Anticommuting sets for an Ising–XXZ model on a triangular prism

Each site has a spin ½ with Pauli matrices X, Y, Z, and a string is a product of these. Enclose the lowest eigenvalue E₀ of
  (a) H = −3Z₁Z₂ − 3Z₁Z₃ − 3Z₁Z₄ − 3Z₂Z₃ − 3Z₂Z₅ − 3Z₃Z₆ − 3Z₄Z₅ − 3Z₄Z₆ − 3Z₅Z₆ + 2X₂X₃ + 2Y₂Y₃ + 4X₁X₄ + 4Y₁Y₄
  (b) H = Z₁Z₂ + Z₁Z₃ + Z₁Z₄ + Z₂Z₃ + Z₂Z₅ + Z₃Z₆ + Z₄Z₅ + Z₄Z₆ + Z₅Z₆ + 2X₃X₆ + 2Y₃Y₆ + 2X₂X₅ + 2Y₂Y₅

Bounds are rounded outwards (lower ones down, upper ones up). Percentages come from the rounded numbers as printed.

(a) Giving each term its own lowest eigenvalue, E₀ ≥ −39. These terms anticommute:
  Z₁Z₂ with X₂X₃, Y₂Y₃, X₁X₄, Y₁Y₄
  Z₁Z₃ with X₂X₃, Y₂Y₃, X₁X₄, Y₁Y₄
  Z₂Z₅ with X₂X₃, Y₂Y₃
  Z₃Z₆ with X₂X₃, Y₂Y₃
  Z₄Z₅ with X₁X₄, Y₁Y₄
  Z₄Z₆ with X₁X₄, Y₁Y₄
A sum Σ aP of mutually anticommuting strings squares to Σ a², so it is at least −√(Σ a²). Splitting the terms into such groups,
  2X₂X₃ − 3Z₁Z₃ ≥ −√(4 + 9) = −√13
  2Y₂Y₃ − 3Z₃Z₆ ≥ −√(4 + 9) = −√13
  4X₁X₄ − 3Z₄Z₆ ≥ −√(16 + 9) = −5
  4Y₁Y₄ − 3Z₄Z₅ ≥ −√(16 + 9) = −5
  −3Z₁Z₂ − 3Z₂Z₃ − 3Z₁Z₄ − 3Z₂Z₅ − 3Z₅Z₆ ≥ −15 (term by term)
and E₀ ≥ −25 − 2√13 ≥ −32.2112.

Putting a = ⟨P⟩ gives Σ⟨P⟩² ≤ 1 on any such set. These inequalities can be added with weights, even where the sets overlap. The weighted sets
  4 × {Z₂Z₃}
  5 × {Z₁Z₂, X₁X₄}
  5 × {Z₁Z₃, X₁X₄}
  4 × {Z₁Z₄}
  5 × {Z₂Z₅, X₂X₃}
  5 × {Z₄Z₅, Y₁Y₄}
  5 × {Z₃Z₆, Y₂Y₃}
  5 × {Z₄Z₆, Y₁Y₄}
  4 × {Z₅Z₆}
add up to 5⟨Z₁Z₂⟩² + 5⟨Z₁Z₃⟩² + 4⟨Z₁Z₄⟩² + 4⟨Z₂Z₃⟩² + 5⟨Z₂Z₅⟩² + 5⟨Z₃Z₆⟩² + 5⟨Z₄Z₅⟩² + 5⟨Z₄Z₆⟩² + 4⟨Z₅Z₆⟩² + 5⟨X₂X₃⟩² + 5⟨Y₂Y₃⟩² + 10⟨X₁X₄⟩² + 10⟨Y₁Y₄⟩² ≤ 42. By Cauchy–Schwarz, with each squared coupling divided by its coefficient in that sum,
  ⟨H⟩² ≤ 42·(9/5 + 9/5 + 9/4 + 9/4 + 9/5 + 9/5 + 9/5 + 9/5 + 9/4 + 4/5 + 4/5 + 16/10 + 16/10) = 9387/10,
so E₀ ≥ −30.6383.

For an upper bound, take these blocks side by side (unnormalized, with Z = 1 on ↑):
  |↑↑↑⟩ on sites 1, 4 and 6, with ⟨Z₁⟩ = ⟨Z₄⟩ = ⟨Z₆⟩ = ⟨Z₁Z₄⟩ = ⟨Z₄Z₆⟩ = 1, ⟨X₁X₄⟩ = ⟨Y₁Y₄⟩ = 0
  |↑↑↑⟩ on sites 2, 3 and 5, with ⟨Z₂⟩ = ⟨Z₃⟩ = ⟨Z₅⟩ = ⟨Z₂Z₃⟩ = ⟨Z₂Z₅⟩ = 1, ⟨X₂X₃⟩ = ⟨Y₂Y₃⟩ = 0
A term's mean is the product of its parts' means in the blocks. This gives ⟨H⟩ = −3 − 3 − 3 − 3 − 3 − 3 − 3 − 3 − 3 = −27.

Hence −30.6383 ≤ E₀ ≤ −27, a gap of 13% of the trial energy's depth below the spectrum's mean (at 0). Numerically (uncertified) E₀ ≈ −27.0000, so the lower bound has all of the slack.

(b) Term by term, E₀ ≥ −17. These terms anticommute:
  Z₁Z₂ with X₂X₅, Y₂Y₅
  Z₁Z₃ with X₃X₆, Y₃Y₆
  Z₂Z₃ with X₃X₆, Y₃Y₆, X₂X₅, Y₂Y₅
  Z₄Z₅ with X₂X₅, Y₂Y₅
  Z₄Z₆ with X₃X₆, Y₃Y₆
  Z₅Z₆ with X₃X₆, Y₃Y₆, X₂X₅, Y₂Y₅
Grouping the terms,
  Z₂Z₃ + 2X₂X₅ ≥ −√(1 + 4) = −√5
  Z₄Z₅ + 2Y₂Y₅ ≥ −√(1 + 4) = −√5
  2X₃X₆ + Z₅Z₆ ≥ −√(4 + 1) = −√5
  Z₄Z₆ + 2Y₃Y₆ ≥ −√(1 + 4) = −√5
  Z₁Z₂ + Z₁Z₃ + Z₁Z₄ + Z₂Z₅ + Z₃Z₆ ≥ −5 (term by term)
and E₀ ≥ −5 − 4√5 ≥ −13.9443.

The weighted sets
  1 × {Z₁Z₄}
  1 × {Z₁Z₂, X₂X₅}
  2 × {Z₂Z₃, X₂X₅}
  1 × {Z₂Z₅}
  1 × {Z₁Z₂, Y₂Y₅}
  2 × {Z₄Z₅, Y₂Y₅}
  2 × {Z₁Z₃, X₃X₆}
  1 × {Z₃Z₆}
  1 × {Z₄Z₆, X₃X₆}
  1 × {Z₄Z₆, Y₃Y₆}
  2 × {Z₅Z₆, Y₃Y₆}
add up to 2⟨Z₁Z₂⟩² + 2⟨Z₁Z₃⟩² + ⟨Z₁Z₄⟩² + 2⟨Z₂Z₃⟩² + ⟨Z₂Z₅⟩² + ⟨Z₃Z₆⟩² + 2⟨Z₄Z₅⟩² + 2⟨Z₄Z₆⟩² + 2⟨Z₅Z₆⟩² + 3⟨X₃X₆⟩² + 3⟨Y₃Y₆⟩² + 3⟨X₂X₅⟩² + 3⟨Y₂Y₅⟩² ≤ 15. By Cauchy–Schwarz,
  ⟨H⟩² ≤ 15·(1/2 + 1/2 + 1 + 1/2 + 1 + 1 + 1/2 + 1/2 + 1/2 + 4/3 + 4/3 + 4/3 + 4/3) = 170,
so E₀ ≥ −√170 ≥ −13.0385.

For an upper bound, start from the uniform mixture with Z₁Z₄ = X₂X₅ = Y₂Y₅ = X₃X₆ = Y₃Y₆ = −1. With c = cos θ and s = sin θ, U = exp(iθG/2) has U†PU = cP + i·sPG if P anticommutes with G. Apply U in turn for
  G = Z₁X₃Y₆, c₁ = 15/17, s₁ = −8/17
  G = Z₂X₃Y₆, c₂ = 40/41, s₂ = −9/41
  G = Z₁X₂Y₅, c₃ = 40/41, s₃ = −9/41
Only products of the fixed strings have nonzero means in the starting state, so ⟨Z₁Z₂⟩ = ⟨Z₄Z₅⟩ = c₂s₃ = −360/1681, ⟨Z₁Z₃⟩ = ⟨Z₄Z₆⟩ = s₁c₂ = −320/697, ⟨Z₁Z₄⟩ = ⟨Z₂Z₅⟩ = ⟨Z₃Z₆⟩ = −1, ⟨Z₂Z₃⟩ = ⟨Z₅Z₆⟩ = c₁s₂c₃ + s₁s₃ = −144/1681, ⟨X₃X₆⟩ = ⟨Y₃Y₆⟩ = −c₁c₂ = −600/697, ⟨X₂X₅⟩ = ⟨Y₂Y₅⟩ = −c₂c₃ = −1600/1681. This gives ⟨H⟩ = −360/1681 − 320/697 − 1 − 144/1681 − 1 − 1 − 360/1681 − 320/697 − 144/1681 + 2·(−600/697) + 2·(−600/697) + 2·(−1600/1681) + 2·(−1600/1681) ≤ −11.7684.

Hence −13.0385 ≤ E₀ ≤ −11.7684, a gap of 11% of the trial energy's depth below the spectrum's mean (at 0). Numerically E₀ ≈ −11.8371, so the lower bound has 95% of the slack.